Handy–Bessis bounds for the potential 3r − r² inside a hard wall at r = 1 (three dimensions, ℓ = 3)

A particle in three dimensions has H = ½p² + V(r) inside a hard wall at r = 1, with V = 3r − r² and ħ = m = 1. Its angular momentum is ℓ = 3. Bound the lowest level of this sector, E₀.

Bounds, including derived ones, are rounded outwards (lower ones down, upper ones up). Widths and widening factors come from the printed numbers.

The reduced radial function u obeys −0.5u″ + Uu = Eu, with U = 6r⁻² + 3r − r², and vanishes at the origin like r⁴. The lowest state has no node, so μₜ = ∫rᵗ Gu dr, with G = r⁴, are the moments of a positive measure. For a test function Gh, (H − E)Gh = GR with
  R = −0.5h″ − 4r⁻¹h′ + (−r² + 3r − E)h.
At E = E₀, ∫GRu dr = −σh(1), where σ = 0.5r⁴ |u′| at r = 1. Taking h = rᵗ gives
  −μₜ₊₂ + 3μₜ₊₁ − Eμₜ − 0.5t(t + 7)μₜ₋₂ + σ = 0
With μ₀ = 1, in terms of E, μ₁, μ₋₁ and μ₂,
  σ = E − 3μ₁ + μ₂
  μ₃ = E − 3μ₁ − Eμ₁ − 4μ₋₁ + 4μ₂
  μ₄ = −9 + 4E − 12μ₁ − 3Eμ₁ − 12μ₋₁ + 13μ₂ − Eμ₂
  μ₅ = −27 + 13E − E² − 54μ₁ − 6Eμ₁ + E²μ₁ − 36μ₋₁ + 4Eμ₋₁ + 40μ₂ − 7Eμ₂

Their Hankel matrix must be positive, also when weighted by r⁻¹ − 1. For instance,
  μ₁μ₃ − μ₂² = Eμ₁ − 3μ₁² − Eμ₁² + 4μ₁μ₂ − 4μ₁μ₋₁ − μ₂² ≥ 0
  μ₂μ₄ − μ₃² = −E² + 6Eμ₁ + 2E²μ₁ − 9μ₂ − 4Eμ₂ + 8Eμ₋₁ − 9μ₁² − 6Eμ₁² − E²μ₁² + 12μ₁μ₂ + 5Eμ₁μ₂ − 24μ₁μ₋₁ − 8Eμ₁μ₋₁ − 3μ₂² − Eμ₂² + 20μ₂μ₋₁ − 16μ₋₁² ≥ 0
Where that fails, some h has R > 0 and is not negative at a wall, which the integral above forbids at E₀. At E = 24,
  h = r² − 2.28r + 1.281
  h′ = 2r − 2.28
  h″ = 2
  R = −r⁴ + 5.28r³ − 32.121r² + 58.563r − 39.744 + 9.12r⁻¹
R is positive for 0 < r < 1, with minimum 0.038 at r ≈ 0.615. As h > 0 too, the local energy E + R/h exceeds E, and E₀ > 24 (Barta).
At E = 25.8,
  h = −r⁴ + 3.1r³ − 2.6r² − 0.283r + 0.78305
  h′ = −4r³ + 9.3r² − 5.2r − 0.283
  h″ = −12r² + 18.6r − 5.2
  R = r⁶ − 6.1r⁵ + 37.7r⁴ − 87.497r³ + 87.44795r² − 36.84945r + 3.19731 + 1.132r⁻¹
R is positive for 0 < r < 1, with minimum 0.0011 at r ≈ 0.671. Also h > 0, so E₀ > 25.8.
At E = 26.2,
  h = r⁴ − 3.22r³ + 3.1r² − 0.401r − 0.47897
  h′ = 4r³ − 9.66r² + 6.2r − 0.401
  h″ = 12r² − 19.32r + 6.2
  R = −r⁶ + 6.22r⁵ − 38.96r⁴ + 94.065r³ − 103.94403r² + 57.36929r − 15.350986 + 1.604r⁻¹
R is positive for 0 < r < 1, with minimum 6.6×10⁻⁴ at r ≈ 0.747. Here h(1) = 0.00003, and h changes sign just inside the wall. Kept only where h < 0, so that hR < 0, the test function is a trial state of energy below E, so E₀ < 26.2.
The table has the best bounds found as more moments are used, each with an exactly checked h. Diagonalization guides the search for E. The interval's width is relative to the first excitation energy in this sector, E₁ − E₀ ≈ 29.7.

moments up to | matrix size | E₀ | width | seconds
r² | 2 | ≥ −1 | — | 0.05
r⁴ | 3 | ≥ 24.5 | — | 0.07
r⁶ | 4 | [25.87, 26.16] | 0.0098 | 0.08
r⁸ | 5 | [25.977, 25.9900] | 4.4×10⁻⁴ | 0.1
r¹⁰ | 6 | [25.98591, 25.98626] | 1.2×10⁻⁵ | 0.1
r¹² | 7 | [25.9860056, 25.9860116] | 2.0×10⁻⁷ | 0.1

With moments up to r⁶: leaving out the matrix weighted by r⁻¹ − 1 widens the interval to [25.87, 32], by a factor of 21.

E₀ is concave in the coefficient of r in V, with slope ⟨r⟩. The same method gives E₀ ≥ 25.300978 at 2 and E₀ ≥ 26.669965 at 4. The chords to E₀ ≤ 25.9860116 at 3 put ⟨r⟩ in [0.6839, 0.6851], and diagonalization gives 0.6845.

Let E* be the lowest level for ℓ = 4. With test functions r⁵ h,
  R = −0.5h″ − 5r⁻¹h′ + (−r² + 3r − E)h
  −μₜ₊₂ + 3μₜ₊₁ − Eμₜ − 0.5t(t + 9)μₜ₋₂ + σ = 0
  σ = E − 3μ₁ + μ₂
  μ₃ = E − 3μ₁ − Eμ₁ − 5μ₋₁ + 4μ₂
  μ₄ = −11 + 4E − 12μ₁ − 3Eμ₁ − 15μ₋₁ + 13μ₂ − Eμ₂
At E = 34.8,
  h = −r⁴ + 2.8r³ − 1.8r² − 0.93r + 0.9301
  h′ = −4r³ + 8.4r² − 3.6r − 0.93
  h″ = −12r² + 16.8r − 3.6
  R = r⁶ − 5.8r⁵ + 45r⁴ − 101.91r³ + 84.9199r² − 15.2457r − 12.56748 + 4.65r⁻¹
R is positive for 0 < r < 1, with minimum 0.0018 at r ≈ 0.907. Also h > 0, so E* > 34.8.
At E = 35.8,
  h = r⁴ − 3.1r³ + 2.9r² − 0.421r − 0.37896
  h′ = 4r³ − 9.3r² + 5.8r − 0.421
  h″ = 12r² − 18.6r + 5.8
  R = −r⁶ + 6.1r⁵ − 48r⁴ + 120.101r³ − 130.70404r² + 69.73492r − 18.333232 + 2.105r⁻¹
R is positive for 0 < r < 1, with minimum 0.0012 at r ≈ 0.775. Here h(1) = 0.00004, and h changes sign just inside the wall, so E* < 35.8.
Moments up to r¹² put E* in [35.096774, 35.0967873], and E* − E₀ in [9.1107624, 9.1107817].